Dicke model of 50 + 5 qubits with a diamagnetic term and a direct dipole coupling

Qubits with Pauli matrices X, Y, Z form groups of N = 50 and 5, and Σₛ sums over group s. They couple to an untruncated mode through q = a + a† and yₛ = ΣₛXᵢ/√Nₛ. In units of a's quantum,
H = a†a + 0.125Σ₁Zᵢ + 0.5Σ₂Zᵢ + 0.1q² + 0.6qy₁ + 0.4qy₂ − 0.25y₂².
Enclose the ground energy E over all spin sectors, and ⟨q²⟩.

Bounds are rounded outwards (lower ones down, upper ones up), and product states' energies are rounded up. Gaps come from the printed numbers.

With |A|² = A†A, a†a = |a − a†|²/4 + q²/4 − 1/2, so the commuting coordinates x = (q, y₁, y₂) have the potential xᵀKx/4, with K = [1.4, 1.2, 0.8; 1.2, 0, 0; 0.8, 0, −1]. The qubits' splittings are Δ = 0.25, 1. If each group were an oscillator (Holstein–Primakoff), the squared frequencies would be the eigenvalues of diag(1, 0.25, 1)(K + diag(0, 0.25, 1)), so z³ − 1.4625z² − 0.9125z + 0.04 = 0 and z ≈ −0.504, 0.0412, 1.93. A negative root means that ⟨X⟩ = 0 is unstable at large N, so there is no estimate. A product state with ⟨X⟩ = 0.979, 0.958, and each mode in its best Gaussian state, gives E ≤ −20.99875. Ritz's method on 2976 permutation-symmetric states about it gives E ≤ −21.00672, a gain of C ≈ 0.00797.

From below, subtract |A|²/4 for one operator A on each mode and each qubit, as if the ground state were a Gaussian in x.
For a: A = (a − a†) + 1.1786q + 1.0435y₁ + 0.5656y₂. Its commutator leaves (1.1786 − 1)/2 = 0.0893.
For a qubit of group 1: A = −icY + 1.1137(X − y₁/√50) + (0.0499q + 0.0874y₁ − 0.113y₂)/√50. Its own X has the weight 1.1137 + (0.0874 − 1.1137)/50 = 1.093174, so c = 0.25/1.093174 ≈ 0.228692 makes the commutator supply 0.125Z. In the sum over the group, Σ(X − y/√N)² = N − y² and its cross terms cancel, so the group costs 50(c² + 1.1137²)/4 ≤ 16.15785.
For a qubit of group 2: A = −icY + 1.9183(X − y₂/√5) + (0.0907q − 0.3788y₁ + 1.5319y₂)/√5. Its own X has the weight 1.9183 + (1.5319 − 1.9183)/5 = 1.84102, so c = 1/1.84102 ≈ 0.54318, and the cost is 5(c² + 1.9183²)/4 ≤ 4.96865.
Let W's rows be the linear forms in x that end each A. What is left of K is
K + diag(0, 1.1137², 1.9183²) − WᵀW = [0.00018554, 0.0001268, 0.00007921; 0.0001268, 0.00030724, −0.00004368; 0.00007921, −0.00004368, 0.00048492].
That is positive semidefinite, with the nonzero pivots 1.9e-4, 2.2e-4, 4.1e-4, so E ≥ 0.0893 − 16.15785 − 4.96865 = −21.0372.

With more digits, and with parts of W left out:
restriction | lower bound | gap/C | time
no x in the mode's A (adiabatic) | −21.592 | 73 | 10 ms
W diagonal | −21.779 | 97 | 10 ms
no q in the qubits' A | −21.038 | 3.9 | 10 ms
no y in the mode's A | −21.587 | 73 | 10 ms
no restriction | −21.03461 | 3.5 | 10 ms

Re-optimized squares give H + 0.01q² ≥ −20.52939 and H − 0.01q² ≥ −21.57066. Subtracting E ≤ −21.00672 and dividing shows 47.733 ≤ ⟨q²⟩ ≤ 56.394 in the ground state, where a's vacuum has 1.

With one thing changed, and C taken afresh in each row:
change | product state's ⟨X⟩ | its energy | oscillator estimate | E | gap/C
mode–qubit couplings × 0.25 | 0, 0 | −8.9083 | unstable | [−9.0052, −9.0023] | 0.031
× 0.5 | 0.619, 0.697 | −9.231 | unstable | [−9.361, −9.299] | 0.91
× 0.75 | 0.933, 0.902 | −13.423 | unstable | [−13.485, −13.441] | 2.4
× 1.5 | 0.996, 0.989 | −44.0348 | unstable | [−44.0521, −44.0371] | 6.5
× 2 | 0.999, 0.996 | −76.8223 | unstable | [−76.8344, −76.8250] | 3.5
each N × 4 | 0.98, 0.961 | −84.2101 | unstable | [−84.2454, −84.2180] | 3.5
each N × 20 | 0.98, 0.962 | −421.3417 | unstable | [−421.3782, −421.3509] | 3.0